Casimir bounds for spins 1 on a triangle between two hexagons

All 15 sites have spin s = 1. H = Σ J Sᵢ·Sⱼ over 24 bonds:
J = 3 on 1–2, 3–4, 5–6, 7–8, 9–10, 11–12
J = 2 on 1–6, 2–3, 4–5, 7–12, 8–9, 10–11
J = 1 on 1–3, 1–5, 2–13, 3–5, 4–14, 6–15, 7–9, 7–11, 8–13, 9–11, 10–14, 12–15
Bound E₀, the lowest of its 1.4×10⁷ energies, by splitting H into solvable pieces.

Bounds are rounded outwards (lower ones down, upper ones up). Gaps, the slack and its shares come from the printed numbers.

If H is a sum of pieces, E₀ is at least the sum of their lowest eigenvalues. S(A) sums the spins on the sites A, so S(A)² = Σ s(s+1) + 2Σ Sᵢ·Sⱼ. Two such spins of sizes a and b, coupled to c (written a ⊗ b → c), have S(A)·S(B) = [c(c+1) − a(a+1) − b(b+1)]/2. Images are under the 6 symmetries generated by (1 3 5)(2 4 6)(7 9 11)(8 10 12)(13 14 15) and (1 7)(2 8)(3 9)(4 10)(5 11)(6 12).

Minimizing each bond, E₀ ≥ −6×3×1×(1 + 1) − 12×1×(1 + 1) − 6×2×1×(1 + 1) = −84. That would need S₁·S(2,3,5,6) = −4×2 = −8, below its minimum −5.

A star is a site with some of its neighbours. A linear program shares the couplings among stars:
  S₁·S(2,3,6) ≥ −1×(3 + 1) = −4 [6 images]
  S₁·S(2,6) ≥ −1×(2 + 1) = −3; likewise S₃·S(2,4), S₅·S(4,6), S₇·S(8,12), S₉·S(8,10) and S₁₁·S(10,12)
  S₂·S(1,13) ≥ −1×(2 + 1) = −3; likewise S₄·S(3,14), S₆·S(5,15), S₈·S(7,13), S₁₀·S(9,14) and S₁₂·S(11,15)
Pairs in several pieces get their full J: 3×1 = 3 on 1–2; 2×1 = 2 on 1–6 (and pairs equivalent by symmetry). So E₀ ≥ −6×4 − 6×3 − 6×3 = −60. No weights do better: ⟨Sᵢ·Sⱼ⟩ = −2 on 1–2, 3–4, 5–6, 7–8, 9–10, 11–12; −1 on 1–3, 1–5, 1–6, 2–3, 2–13, 3–5, 4–5, 4–14, 6–15, 7–9, 7–11, 7–12, 8–9, 8–13, 9–11, 10–11, 10–14, 12–15 obeys all such inequalities at this energy. But it makes S(1,2,3)² = 6 + 2×(−2 − 2×1) = −2, below its minimum 0.

Adding triangles:
  S₂·S(1,3,13) ≥ −1×(3 + 1) = −4 [6 images]
  0.5 S(1,2,3)² ≥ 0; likewise S(1,5,6)², S(3,4,5)², S(7,8,9)², S(7,11,12)² and S(9,10,11)²
  S₁·S₂ ≥ −1×(1 + 1) = −2; likewise S₃·S₄, S₅·S₆, S₇·S₈, S₉·S₁₀ and S₁₁·S₁₂
Pairs in several pieces get their full J: 3×1 = 3 on 1–2; 2×1 = 2 on 1–6 (and pairs equivalent by symmetry). Subtract the squares' s(s+1) terms, 9×2 = 18. So E₀ ≥ −6×4 − 6×2 − 18 = −54. Bicliques such as S(1,3)·S(2,5) gain nothing.

S(A)², S(B)² and S(A)·S(B) commute, so mixed pieces are solvable too, bonded or not:
  S₂·S(1,3,13) ≥ −1×(3 + 1) = −4 [6 images]
  S₁·S(5,6) + S(5,6)² is least at 1 ⊗ 1 → 0: (−2) + 2 = 0 [6 images]
Pairs in several pieces get their full J: 2 + 1 = 3 on 1–2; 2×1 = 2 on 1–6 (and pairs equivalent by symmetry). Subtract the squares' s(s+1) terms, 12×2 = 24. So E₀ ≥ −6×4 − 24 = −48.

Any state's mean energy bounds E₀ from above. A collinear state with 2, 4, 6, 8, 10, 12 down frustrates 1–3, 1–5, 3–5, 7–9, 7–11, 9–11 and gives −6×3 − 6×2 − 6×1 + 6×1 = −30. In a coupled state Sᵢ acts as gᵢS(A) (projection theorem), with g = 1 at first. Joining A to B adds the energy K times the product S(A)·S(B), where K = Σ J gᵢgⱼ over the bonds between them:
  Align S(1,3) to 2: g = 1/2, inner bonds 1×1 = 1.
  Align S(4,6) to 2: g = 1/2.
  Align S(7,9,13) to 3: g = 1/3, inner bonds 1×1 = 1.
  Align S(10,12) to 2: g = 1/2.
  Align S(14,15) to 2: g = 1/2.
  S(7,9,13) with S₈, 3 ⊗ 1 → 2: product (6 − 12 − 2)/2 = −4, K = 3×(1/3) + 2×(1/3) + 1×(1/3) = 2, energy −8; g scales by (12 − 4)/6 = 4/3 and −1/3.
  S(1,3) with S₂, 2 ⊗ 1 → 1: product (2 − 6 − 2)/2 = −3, K = 3×(1/2) + 2×(1/2) = 2.5, energy −7.5; g scales by (6 − 3)/2 = 3/2 and −1/2.
  S(1,2,3) with S(14,15), 1 ⊗ 2 → 3: product (12 − 2 − 6)/2 = 2, K = 0, energy 0; g scales by (2 + 2)/12 = 1/3 and 2/3.
  S(4,6) with S₅, 2 ⊗ 1 → 1: product (2 − 6 − 2)/2 = −3, K = 2×(1/2) + 3×(1/2) = 2.5, energy −7.5; g scales by (6 − 3)/2 = 3/2 and −1/2.
  S(1,2,3,14,15) with S(4,5,6), 3 ⊗ 1 → 2: product (6 − 12 − 2)/2 = −4, K = 2×1×(−1/2)×(1/4) + 2×(1/4)×(3/4) + 3×(1/4)×(3/4) + 2×1×(1/3)×(3/4) = 1.1875, energy −4.75; g scales by (12 − 4)/6 = 4/3 and −1/3.
  S(10,12) with S₁₁, 2 ⊗ 1 → 1: product (2 − 6 − 2)/2 = −3, K = 2×(1/2) + 3×(1/2) = 2.5, energy −7.5; g scales by (6 − 3)/2 = 3/2 and −1/2.
  S(1…6,14,15) with S(7,8,9,13), 2 ⊗ 2 → 4: product (20 − 6 − 6)/2 = 4, K = 1×(−2/9)×(4/9) = −8/81, energy −32/81; g scales by 1/2 and 1/2.
  S(1…9,13,14,15) with S(10,11,12), 4 ⊗ 1 → 3: product (12 − 20 − 2)/2 = −5, K = 2×1×(−1/2)×(2/9) + 2×(2/9)×(3/4) + 3×(2/9)×(3/4) + 2×1×(2/9)×(3/4) = 17/18, energy −85/18.
So E₀ ≤ 2×1 − 8 − 3×7.5 − 4.75 − 32/81 − 85/18 < −38.367, with S = 3.

method | certified E₀ | relative gap to −42.712
24 bonds | ≥ −84.000 | 96.7%
+ 93 stars | ≥ −60.000 | 40%
+ 8 triangles | ≥ −54.000 | 26%
+ 6 bicliques | ≥ −54.000 | 26%
12 pieces as above | ≥ −48.000 | 12%
SDP, ⟨O†O⟩ ≥ 0 for O linear in the spins (19 moments, <0.1 s) | ≥ −60.001 | 40%
SDP, O quadratic (962 moments, 2 s) | ≥ −43.362 | 1.5%
collinear | ≤ −30.000 | 30%
coupled | ≤ −38.367 | 10%
matrix-product state (80 multiplets kept, S = 3, 2 s) | ≤ −42.712 | 0

Uncertified ⟨Sᵢ·Sⱼ⟩, averaged over images, in the matrix-product state (coupled state in brackets): −1.593 (−1.236) on 1–2, 0.731 (0.685) on 1–3, −1.055 (−1.236) on 1–6, −0.960 (−0.899) on 2–13. The last split's slack, −42.712 + 48 = 5.288, divides among its pieces by how far their means in that state (from unrounded correlations) exceed their minima:
piece | mean | minimum | share with images
S₁·S(5,6) + S(5,6)² | 0.49 | 0 | 56%
S₂·S(1,3,13) | −3.608 | −4 | 44%